Masses 1, 2, 4 and 5 with charges 1, 2, 1 and 3 in a 3D trap, at coupling 0.2

In the 3D continuum (ħ = 1), with no exchange symmetry imposed,
H = p₁²/2 + p₂²/4 + p₃²/8 + p₄²/10 + r₁²/2 + r₂² + r₃²/2 + 3r₄²/2 + 0.4/r₁₂ + 0.2/r₁₃ + 0.6/r₁₄ + 0.4/r₂₃ + 1.2/r₂₄ + 0.6/r₃₄.
Bound the lowest energy E.

Final and intermediate bounds are rounded outwards (lower ones down, upper ones up), with their coefficients rounded in the safe direction. Gaps come from the printed bounds.

1. No repulsion. Dropping the positive repulsion leaves independent oscillators, so E ≥ (3/2)(1 + 1 + 1/2 + √15/5) ≥ 4.911.

2. Tangents. By convexity in r², g/r ≥ 3g/(2d) − gr²/(2d³):
d = 1.7: 0.4/r₁₂ ≥ 0.3529 − 0.082r₁₂²/2
d = 2: 0.2/r₁₃ ≥ 0.15 − 0.025r₁₃²/2
d = 1.5: 0.6/r₁₄ ≥ 0.6 − 0.178r₁₄²/2
d = 1.5: 0.4/r₂₃ ≥ 0.4 − 0.119r₂₃²/2
d = 1.3: 1.2/r₂₄ ≥ 1.3846 − 0.547r₂₄²/2
d = 1.3: 0.6/r₃₄ ≥ 0.6923 − 0.274r₃₄²/2
The potential is then at least 3.5798 + Σ Kᵢⱼrᵢ·rⱼ/2, with K = [0.715, 0.082, 0.025, 0.178; 0.082, 1.252, 0.119, 0.547; 0.025, 0.119, 0.582, 0.274; 0.178, 0.547, 0.274, 2.001].

3. A sum of squares. For symmetric B and the mass matrix M, Σ ‖(∇ⱼ + (Br)ⱼ)ψ‖²/(2mⱼ) ≥ 0 says that the kinetic energy plus r·BM⁻¹Br/2 is at least (3/2)Σ Bᵢᵢ/mᵢ. B = [0.83, 0.05, 0.01, 0.12; 0.05, 1.54, 0.09, 0.39; 0.01, 0.09, 1.47, 0.26; 0.12, 0.39, 0.26, 3.06] leaves
K − BM⁻¹B = [0.021945, −0.007585, 0.004535, −0.00544; −0.007585, 0.031255, −0.004155, −0.00383; 0.004535, −0.004155, 0.024105, 0.00058; −0.00544, −0.00383, 0.00058, 0.02093],
which is diagonally dominant, hence nonnegative. Dropping it, E ≥ 3.5798 + (3/2)(0.83 + 1.54/2 + 1.47/4 + 3.06/5) ≥ 7.449.

4. A Gaussian trial state. In exp(−r·Cr/20), ⟨pᵢ²⟩ = 0.15Cᵢᵢ, and each Cartesian component has the covariance 5C⁻¹. A component of rᵢⱼ has the variance σ² = 5(C⁻¹ᵢᵢ + C⁻¹ⱼⱼ − 2C⁻¹ᵢⱼ), and ⟨1/rᵢⱼ⟩ = √(2/π)/σ. Take C = [8, 1, 0, 1; 1, 15, 1, 5; 0, 1, 13, 3; 1, 5, 3, 29], whose leading minors are 8, 119, 1539, 41130, with C⁻¹ = [5196, −306, 54, −132; −306, 2931, −114, −483; 54, −114, 3246, −318; −132, −483, −318, 1539]/41130.
Kinetic energy: 0.075(8 + 15/2 + 13/4 + 29/5) ≤ 1.8413
Trap: (15/2)(5196 + 2·2931 + 3246 + 3·1539)/41130 ≤ 3.4503
Repulsion: √(16452/π)·(0.4/√8739 + 0.2/√8334 + 0.6/√6999 + 0.4/√6405 + 1.2/√5436 + 0.6/√5421) ≤ 3.1165
So E ≤ 1.8413 + 3.4503 + 3.1165 ≤ 8.409.

Result: 7.449 ≤ E ≤ 8.409. The gap is 27.4% of the trial energy's rise above step 1, 3.498.

Second case. With no exchange symmetry imposed,
H = p₁²/2 + p₂²/4 + p₃²/8 + p₄²/10 + r₁²/2 + r₂² + r₃²/2 + 3r₄²/2 + 1/r₁₂ + 0.5/r₁₃ + 1.5/r₁₄ + 1/r₂₃ + 3/r₂₄ + 1.5/r₃₄.

1. No repulsion. As in the last case.

2. Tangents. By convexity in r², g/r ≥ 3g/(2d) − gr²/(2d³):
d = 2: 1/r₁₂ ≥ 0.75 − 0.125r₁₂²/2
d = 2: 0.5/r₁₃ ≥ 0.375 − 0.063r₁₃²/2
d = 1.8: 1.5/r₁₄ ≥ 1.25 − 0.258r₁₄²/2
d = 1.7: 1/r₂₃ ≥ 0.8823 − 0.204r₂₃²/2
d = 1.6: 3/r₂₄ ≥ 2.8125 − 0.733r₂₄²/2
d = 1.6: 1.5/r₃₄ ≥ 1.4062 − 0.367r₃₄²/2
The potential is then at least 7.476 + Σ Kᵢⱼrᵢ·rⱼ/2, with K = [0.554, 0.125, 0.063, 0.258; 0.125, 0.938, 0.204, 0.733; 0.063, 0.204, 0.366, 0.367; 0.258, 0.733, 0.367, 1.642].

3. A sum of squares. B = [0.73, 0.07, 0.04, 0.19; 0.07, 1.3, 0.17, 0.6; 0.04, 0.17, 1.11, 0.39; 0.19, 0.6, 0.39, 2.62] leaves
K − BM⁻¹B = [0.01103, 0.0039, 0.00193, −0.00516; 0.0039, 0.008875, −0.003275, −0.001275; 0.00193, −0.003275, 0.011505, −0.004185; −0.00516, −0.001275, −0.004185, 0.014995],
which is diagonally dominant, hence nonnegative. Dropping it, E ≥ 7.476 + (3/2)(0.73 + 1.3/2 + 1.11/4 + 2.62/5) ≥ 10.748.

4. A Gaussian trial state. Take C = [7, 1, 1, 2; 1, 12, 2, 7; 1, 2, 10, 4; 2, 7, 4, 24], whose leading minors are 7, 83, 794, 14995, with C⁻¹ = [2214, −80, −151, −136; −80, 1520, −130, −415; −151, −130, 1629, −221; −136, −415, −221, 794]/14995.
Kinetic energy: 0.075(7 + 12/2 + 10/4 + 24/5) = 1.5225
Trap: (15/2)(2214 + 2·1520 + 1629 + 3·794)/14995 ≤ 4.6341
Repulsion: √(5998/π)·(1/√3894 + 0.5/√4145 + 1.5/√3280 + 1/√3409 + 3/√3144 + 1.5/√2865) ≤ 6.4947
So E ≤ 1.5225 + 4.6341 + 6.4947 ≤ 12.652.

Result: 10.748 ≤ E ≤ 12.652. The gap is 24.6% of the trial energy's rise above step 1, 7.741.

Third case. With no exchange symmetry imposed,
H = p₁²/2 + p₂²/4 + p₃²/8 + p₄²/10 + r₁²/2 + r₂² + r₃²/2 + 3r₄²/2 + 2/r₁₂ + 1/r₁₃ + 3/r₁₄ + 2/r₂₃ + 6/r₂₄ + 3/r₃₄.

1. No repulsion. Dropping the positive repulsion leaves independent oscillators, so E ≥ (3/2)(1 + 1 + 1/2 + √15/5) ≥ 4.91.

2. Tangents. By convexity in r², g/r ≥ 3g/(2d) − gr²/(2d³):
d = 2.2: 2/r₁₂ ≥ 1.363 − 0.188r₁₂²/2
d = 2: 1/r₁₃ ≥ 0.75 − 0.125r₁₃²/2
d = 2: 3/r₁₄ ≥ 2.25 − 0.375r₁₄²/2
d = 2: 2/r₂₃ ≥ 1.5 − 0.25r₂₃²/2
d = 2: 6/r₂₄ ≥ 4.5 − 0.75r₂₄²/2
d = 2: 3/r₃₄ ≥ 2.25 − 0.375r₃₄²/2
The potential is then at least 12.613 + Σ Kᵢⱼrᵢ·rⱼ/2, with K = [0.312, 0.188, 0.125, 0.375; 0.188, 0.812, 0.25, 0.75; 0.125, 0.25, 0.25, 0.375; 0.375, 0.75, 0.375, 1.5].

3. A sum of squares. B = [0.52, 0.13, 0.12, 0.32; 0.13, 1.17, 0.23, 0.64; 0.12, 0.23, 0.82, 0.38; 0.32, 0.64, 0.38, 2.39] leaves
K − BM⁻¹B = [0.00907, −0.00351, −0.00127, 0.00264; −0.00351, 0.015505, 0.00406, 0.00623; −0.00127, 0.00406, 0.01217, 0.00346; 0.00264, 0.00623, 0.00346, 0.01428],
which is diagonally dominant, hence nonnegative. Dropping it, E ≥ 12.613 + (3/2)(0.52 + 1.17/2 + 0.82/4 + 2.39/5) ≥ 15.29.

4. A Gaussian trial state. Take C = [5, 2, 1, 3; 2, 10, 2, 8; 1, 2, 7, 5; 3, 8, 5, 21], whose leading minors are 5, 46, 300, 3776, with C⁻¹ = [848, −104, −40, −72; −104, 556, −4, −196; −40, −4, 652, −148; −72, −196, −148, 300]/3776.
Kinetic energy: 0.075(5 + 10/2 + 7/4 + 21/5) ≤ 1.197
Trap: (15/2)(848 + 2·556 + 652 + 3·300)/3776 ≤ 6.976
Repulsion: √(1510.4/π)·(2/√1612 + 1/√1580 + 3/√1292 + 2/√1216 + 6/√1248 + 3/√1248) ≤ 10.318
So E ≤ 1.197 + 6.976 + 10.318 ≤ 18.50.

Result: 15.29 ≤ E ≤ 18.50. The gap is 23.6% of the trial energy's rise above step 1, 13.59.